A quantum dot of 18 unit cubes in three layers

Layer 1:
· A · ·
· B C D
E F G H
I · · ·

Layer 2:
· J · ·
· K L M
· N O P
· · · ·

Layer 3:
· · · ·
· · Q ·
· · R ·
· · · ·

Layers are stacked along z, with x to the right and y up the page. Bound the lowest eigenvalue λ of the continuum −∇² in the union of A to R, with ψ = 0 on its surface. Which shared faces matter most to the lower bound?

Bounds are rounded outwards (lower ones down, upper ones up). Gaps and losses come from the printed bounds.

Enlarging the dot lowers λ, so the enclosing 4×4×3 box gives λ ≥ π²(1/16 + 1/16 + 1/9) ≥ 2.330. The ball of the same volume 18, with a radius just under 1.6258, lies lower too (Faber–Krahn), so λ ≥ π²/1.6258² ≥ 3.733. Along a wall-to-wall chord of length ℓ, the kinetic energy is at least π²/ℓ² per unit probability. Summed over the axis-parallel chords through a point, 1/ℓ² is 1/16 + 1/9 + 1/4 = 61/144 in F and G; 1/9 + 1/9 + 1/4 = 17/36 in B, C, K, L, N and O; 1/16 + 1/4 + 1/4 = 9/16 in H; 1/9 + 1/4 + 1/4 = 11/18 in D, M and P; 1/16 + 1/4 + 1 = 21/16 in E; 1/9 + 1/4 + 1 = 49/36 in A, J, Q and R; and no less in I. So λ ≥ 61π²/144 ≥ 4.180.

A plane section, which costs at least its own lowest level (certified separately), can replace two of the chords. Each cube then pays for its section and for the chord normal to it.

normal | sections and their lower bounds | a cheapest cube | λ ≥
x | ABFJKN, CGLOQR 3.56; DHMP 4.93; EI 12.33 | F: 3.56 + π²/16 | 4.17
y | EFGHNOPR 3.21; BCDKLMQ 3.26; AJ 12.33; I 19.73 | F: 3.21 + π²/9 | 4.30
z | ABCDEFGHI 3.40; JKLMNOP 3.47; QR 12.33 | C: 3.40 + π²/9 | 4.49

The inscribed 3×2×2 box BCDFGHKLMNOP gives λ ≤ 11π²/18 ≤ 6.032. A better trial state mixes the normalized ground states of three boxes, each extended by zero: u₁ on BCDFGHKLMNOP (3×2×2, level 6.032), u₂ on ABFJKN (1×3×2, level 13.44) and u₃ on CGLOQR (1×2×3, level 13.44). Where they overlap, (∫uᵢuⱼ, ∫∇uᵢ·∇uⱼ) is (0.290, 1.36) for u₁u₂; (0.580, 2.71) for u₁u₃. These are rounded to the safe side, and ψ = 20u₁ + u₂ + 2u₃ has ∫ψ² ≥ 463 and ∫|∇ψ|² ≤ 2751.2, so λ ≤ 5.943.

Hersch's method gives each shared face its own number p, and adds p∫ψ² over that face to the energy on one side and −p∫ψ² on the other, which changes nothing in total. Each cube then separates into intervals with these Robin coefficients at their ends (∞ at walls), and λ is at least the lowest cube's level. The table gives each interval's two coefficients and its ground state, with rounded constants and coordinates measured within the cube, and adds up the exact levels, each rounded down.

cube | x ends: ground state | y | z | level ≥
A | (∞, ∞): sin(πx) | (−2.6, ∞): sinh(2.57(1−y)) | (∞, −0.13): sin(1.48z) | 9.86 − 6.61 + 2.20 = 5.45
B | (∞, −0.17): sin(1.45x) | (−0.06, 2.6): sin(1.11(1−y) + 0.40) | (∞, −0.17): sin(1.45z) | 2.11 + 1.23 + 2.11 = 5.45
C | (0.17, 0.61): cos(0.833x − 0.20) | (0.08, ∞): sin(1.62(1−y)) | (∞, −0.15): sin(1.47z) | 0.69 + 2.62 + 2.15 = 5.46
D | (−0.61, ∞): sin(1.04(1−x)) | (−0.02, ∞): sin(1.56(1−y)) | (∞, −0.24): sin(1.40z) | 1.08 + 2.42 + 1.96 = 5.46
E | (∞, −3.31): sinh(3.30x) | (3.78, ∞): sin(2.55(1−y)) | (∞, ∞): sin(πz) | −10.90 + 6.49 + 9.86 = 5.45
F | (3.31, −0.53): sin(0.723x + 0.22) | (∞, 0.06): sin(1.61y) | (∞, −0.05): sin(1.54z) | 0.52 + 2.58 + 2.36 = 5.46
G | (0.53, 0.65): cos(1.03x − 0.47) | (∞, −0.08): sin(1.52y) | (∞, −0.18): sin(1.45z) | 1.07 + 2.30 + 2.09 = 5.46
H | (−0.65, ∞): sin(0.990(1−x)) | (∞, 0.02): sin(1.58y) | (∞, −0.23): sin(1.41z) | 0.97 + 2.50 + 1.98 = 5.45
I | (∞, ∞): sin(πx) | (∞, −3.78): sinh(3.78y) | (∞, ∞): sin(πz) | 9.86 − 14.26 + 9.86 = 5.46
J | (∞, ∞): sin(πx) | (−2.69, ∞): sinh(2.66(1−y)) | (0.13, ∞): sin(1.65(1−z)) | 9.86 − 7.10 + 2.72 = 5.48
K | (∞, −0.54): sin(1.12x) | (0.04, 2.69): sin(1.19(1−y) + 0.42) | (0.17, ∞): sin(1.67(1−z)) | 1.25 + 1.41 + 2.79 = 5.45
L | (0.54, 0.96): cos(1.14x − 0.44) | (0.07, ∞): sin(1.61(1−y)) | (0.15, 2.66): sin(1.25(1−z) + 0.44) | 1.30 + 2.60 + 1.56 = 5.46
M | (−0.96, ∞): sin(0.345(1−x)) | (−0.01, ∞): sin(1.56(1−y)) | (0.24, ∞): sin(1.71(1−z)) | 0.11 + 2.44 + 2.92 = 5.47
N | (∞, −0.82): sin(0.722x) | (∞, −0.04): sin(1.54y) | (0.05, ∞): sin(1.60(1−z)) | 0.52 + 2.38 + 2.56 = 5.46
O | (0.82, 0.97): cos(1.24x − 0.58) | (∞, −0.07): sin(1.52y) | (0.18, 2.63): sin(1.26(1−z) + 0.45) | 1.54 + 2.32 + 1.59 = 5.45
P | (−0.97, ∞): sin(0.299(1−x)) | (∞, 0.01): sin(1.58y) | (0.23, ∞): sin(1.70(1−z)) | 0.08 + 2.48 + 2.90 = 5.46
Q | (∞, ∞): sin(πx) | (0.04, ∞): sin(1.60(1−y)) | (−2.66, ∞): sinh(2.63(1−z)) | 9.86 + 2.54 − 6.94 = 5.46
R | (∞, ∞): sin(πx) | (∞, −0.04): sin(1.54y) | (−2.63, ∞): sinh(2.60(1−z)) | 9.86 + 2.38 − 6.77 = 5.47

Hence λ ≥ 5.45, set by A, B, E, H, K and O, which beats the planes' 4.49. Subdividing tightens this. Each row below uses the optimal p on its grid for the lower bound, and Rayleigh–Ritz with piecewise triquadratic functions for the upper one. Graded parts grow as 1:3:5 from both ends.

parts per side | numbers p | functions | lower | upper | gap/upper | time
1 | 28 | 61 | 5.47 | 5.74 | 4.7% | 10 ms
2 equal | 328 | 779 | 5.53 | 5.68 | 2.6% | 70 ms
4 equal | 3040 | 7639 | 5.593 | 5.665 | 1.3% | 1.1 s
4 graded | 3040 | 7639 | 5.613 | 5.660 | 0.83% | 0.9 s
6 graded | 10728 | 27491 | 5.633 | 5.657 | 0.42% | 12 s

The undivided cubes give 5.473 with optimal p. Here one face at a time is held at p = 0, a plain Neumann cut, and the others are re-optimized.

face | size of its best p | λ ≥ | loss
L–Q | 2.66 | 5.189 | 0.284
O–R | 2.63 | 5.204 | 0.269
O–P | 0.98 | 5.362 | 0.111
L–M | 0.96 | 5.365 | 0.108
J–K | 2.69 | 5.370 | 0.103
N–O | 0.82 | 5.382 | 0.091
A–B | 2.60 | 5.389 | 0.084
E–F | 3.31 | 5.406 | 0.067
K–L | 0.54 | 5.420 | 0.053
G–H | 0.64 | 5.439 | 0.034
C–D | 0.62 | 5.443 | 0.030
F–G | 0.52 | 5.448 | 0.025
G–O | 0.17 | 5.466 | 0.007
C–L | 0.16 | 5.467 | 0.006

No other face costs more than the last row. The largest p, 3.78 at E–I, isn't the most needed: its two cubes hold <0.1% of the best trial state, and those of L–Q hold 18%.